Certified bond orders and charges of a C₉H₇ anion with one square and one heptagon in the Pariser–Parr–Pople model

The neutral parent is C₉H₇, with the SMILES [CH]1C=CC2=C(C=C1)C=C2. Its nine carbons, numbered in that order, have one π orbital each, and the 10 bonds are 1–2–…–7, 8–9, 1–7, 4–9 and 5–8. The Hamiltonian is H = −t Σ hᵢⱼ + U Σ nᵢ↑nᵢ↓ + Σ Vᵢⱼ(nᵢ − 1)(nⱼ − 1), where hᵢⱼ = Σσ (c†ᵢσ cⱼσ + h.c.) hops along a bond. Here t = 2.4 eV and U = 11.13 eV. The geometry is idealized as flat, with bonds of 1.4 Å and regular rings. The last sum has each pair of atoms once. At r Å apart, Vᵢⱼ is the Mataga–Nishimoto form U/(1 + Ur/14.4) rounded to 0.01 eV, which at the shortest distances gives 5.35 eV at 1.40 Å, 4.40 eV at 1.98 Å and 3.77 eV at 2.523 Å.

Consider the lowest state of this finite lattice model with 10 π electrons and total spin S = Sᶻ = 0, or the equal mixture if there are several. We bound its expectation values of 12 local operators X, such as h₃₄, n₈, n₃↑n₃↓ and S₃·S₄. A bond's order is ⟨hᵢⱼ⟩/2.

Bounds are rounded outwards (lower ones down, upper ones up, after a tiny safety margin that can shift even round values). Ratios and percentages come from the printed numbers.

The Hückel levels are −5.623, −3.883, −3.127, −1.130, 0, 1.483, 2.400, 4.353 and 5.527 eV, so 10 free electrons close a shell below a gap of 1.483 eV. Atom by atom, the frontier orbitals are (0, 0.41, 0, −0.41, 0.41, 0, −0.41, 0.41, −0.41) at 0 eV and (0.48, −0.15, −0.39, 0.39, 0.39, −0.39, −0.15, −0.24, −0.24) at 1.483 eV. A Lanczos vector of spin 0 over 15,876 determinants shows that the lowest singlet has ⟨H⟩ ≤ −8.1271 eV, against −6.1562 eV for the best determinant found, a correlation energy of 1.9709 eV. So that singlet's ⟨X⟩ lies between the least and greatest values over all moments that obey its ceiling on ⟨H⟩, make ⟨A†B⟩ a positive semidefinite matrix, and have ⟨A†Z⟩ = 0 for Z = Σnᵢ − 10 and the total Sᶻ and S⁺. They are also invariant under spin rotations and the symmetry (2↔7, 3↔6, 4↔5, 8↔9). A and B run over 1, cᵢσ, nᵢ, nᵢ↑nᵢ↓, cᵢ↑cᵢ↓ and the spins Sᵢ and the families below, together with adjoints, spin-rotated images and i ↔ j.

level | added | moments | ⟨H⟩ ≥ | room under the ceiling | room/correlation energy | seconds for all X
1 | nᵢ↓cᵢ↑ on the 9 atoms | 202 | −11.6965 | 3.5694 | 181% | 2.2
2 | c†c and cc on all 36 pairs (the D, Q and G conditions) | 1110 | −8.8323 | 0.7052 | 36% | 64
3 | Sᶻᵢcⱼ↑ + S⁻ᵢcⱼ↓ on the 10 bonds; nᵢcⱼ↑ on the 10 bonds; c†ⱼ↓cᵢ↑cᵢ↓ on the 10 bonds | 1984 | −8.6984 | 0.5713 | 29% | 150
4 | stationarity conditions, ⟨[H, A†B]⟩ = 0, true of any eigenstate, for A and B of the form cᵢ↑ or nᵢ↓cᵢ↑ | 2036 | −8.6979 | 0.5708 | 29% | 160

Each end of each interval on ⟨X⟩ has its own verified certificate.

X | free electrons | level 1 | level 2 | level 3 | level 4 | symmetry-averaged trial state
h₁₂ | 1.286 | [0.07, 1.42] | [0.72, 1.37] | [0.790, 1.358] | [0.840, 1.318] | 1.186
h₂₃ | 1.208 | [−0.07, 1.88] | [0.61, 1.51] | [0.668, 1.465] | [0.766, 1.376] | 1.099
h₃₄ | 1.348 | [−0.08, 1.90] | [0.66, 1.58] | [0.735, 1.551] | [0.809, 1.457] | 1.232
h₄₅ | 0.353 | [−1.04, 1.93] | [−0.31, 1.14] | [−0.237, 1.036] | [0.000, 0.927] | 0.280
h₄₉ | 1.198 | [−0.25, 1.92] | [0.49, 1.55] | [0.583, 1.510] | [0.631, 1.413] | 1.155
h₃₄ − h₄₅ | 0.995 | [−1.71, 2.32] | [−0.29, 1.61] | [−0.129, 1.542] | [0.005, 1.280] | 0.952
n₄ | 1.140 | [0.57, 1.60] | [0.85, 1.32] | [0.875, 1.292] | [0.991, 1.183] | 1.075
n₈ | 1.241 | [0.69, 1.63] | [0.94, 1.38] | [0.968, 1.354] | [1.050, 1.268] | 1.159
n₂↑n₂↓ | 0.326 | [0.00, 0.70] | [0.07, 0.44] | [0.089, 0.416] | [0.128, 0.352] | 0.256
n₃↑n₃↓ | 0.243 | [−0.01, 0.67] | [0.06, 0.39] | [0.074, 0.366] | [0.111, 0.310] | 0.210
S₃·S₄ | −0.170 | [−0.70, 0.70] | [−0.46, −0.05] | [−0.434, −0.077] | [−0.414, −0.088] | −0.260
S₄·S₅ | −0.012 | [−0.73, 0.73] | [−0.38, 0.15] | [−0.327, 0.123] | [−0.323, 0.120] | −0.028

Level 4 proves that bond 3–4 has a higher order than 4–5 and that atom 8 has a negative π charge. No level proves that the interaction lowers ⟨n₃↑n₃↓⟩, that the interaction lowers ⟨S₃·S₄⟩ or that atom 4 has a negative π charge, as in the trial state. Subtracting level 4's intervals of h₃₄ and h₄₅ would give [−0.118, 1.457], 1.24 times as wide as bounding the difference itself. Stationarity narrows the intervals by 2% for S₄·S₅ up to 54% for n₄.

A worse trial state raises the ceiling. At level 3 the interval for h₄₅ then grows like this:

ceiling raised by | room | interval | width/√room
0 | 0.5713 | [−0.237, 1.036] | 1.7
0.6 | 1.1713 | [−0.493, 1.339] | 1.7
2 | 2.5713 | [−0.887, 1.744] | 1.6
9 | 9.5713 | [−1.809, 2.001] | 1.2

From the first row to the third, the width goes as the room to the power 0.48, near the ½ expected if the least energy at fixed ⟨X⟩ is quadratic in ⟨X⟩.